A Delsarte–Yudin test of 16 mutually unbiased bases in dimension 17 as a ground state of (1 − r²)⁴ on ℂP¹⁶

N = 272 pure states of a system with 17 levels act as classical particles. Unit vectors x and y have the distance r = √(1 − |⟨x,y⟩|²). The energy E sums (1 − r²)⁴ over all 36856 pairs, and E₀ is its minimum. The candidate is 16 of the 18 mutually unbiased bases that are known to exist here.

Bounds are rounded outwards (lower ones down, upper ones up). Unlike other decimals, differences from a bound (also as percentages) use its printed value.

A vector is orthogonal to the 16 others of its basis, and has squared overlap 1/17 with the 255 in other bases.

With t = |⟨x,y⟩|², a pair has f(t) = t⁴. The zonal polynomials of ℂP¹⁶ are P₁ = (17t − 1)/16, P₂ = (171t² − 36t + 1)/136, P₃ = (1330t³ − 570t² + 57t − 1)/816, … Decimals are calculated from unrounded values, and then rounded.
t | partners n | f | P₁ | P₂ | P₃
0 | 16 | 0 | −1/16 | 1/136 | −1/816
1/17 | 255 | 1/83521 | 0 | −19/4913 | 200/250563
So E/N = ½ Σ n f = 15/9826. The candidate's structure factors S_k = 1 + Σ n P_k are S₁ = 0, S₂ = 38/289, S₃ = 17450/14739, so it's a 1-design. Any configuration's S_k are sums of squares, and for h = Σ c_k P_k,
2E/N = 272c₀ − h(1) + Σ n (f − h) + Σ_(k≥1) c_k S_k.
A bound needs h ≤ f and c₁, c₂, … ≥ 0.

Interpolating f at its own 0, 1/17, 1/17 gives Newton coefficients 0, 1/4913, 3/289, and h = 11/250563 + (2656/1586899) P₁ + (8/969) P₂. It proves E₀/N ≥ 0.000983, and misses the candidate by (c₂S₂)/2 ≈ 0.00054.

With S₁ = 0 the 271 partners have the mean t = 15/271, so Jensen's inequality suggests a tangent nearby. At t = 1/18, f = 1/104976 and f′ = 1/1458, so the tangent is h = 7/594864 + (8/12393) P₁. The slack f − h = (1/108)(t − 1/18)²(1 + 12t + 108t²) is nonnegative on [0, 1). Hence E₀/N ≥ (272c₀ − h(1))/2 = (272 × 7/594864 − 23/34992)/2, and
0.001271 ≤ E₀/N ≤ 0.001527.

These bounds differ by 0.000256, which is 17% of the upper bound. Of the slack, 89.7% comes from t = 0 and 10.3% from t = 1/17.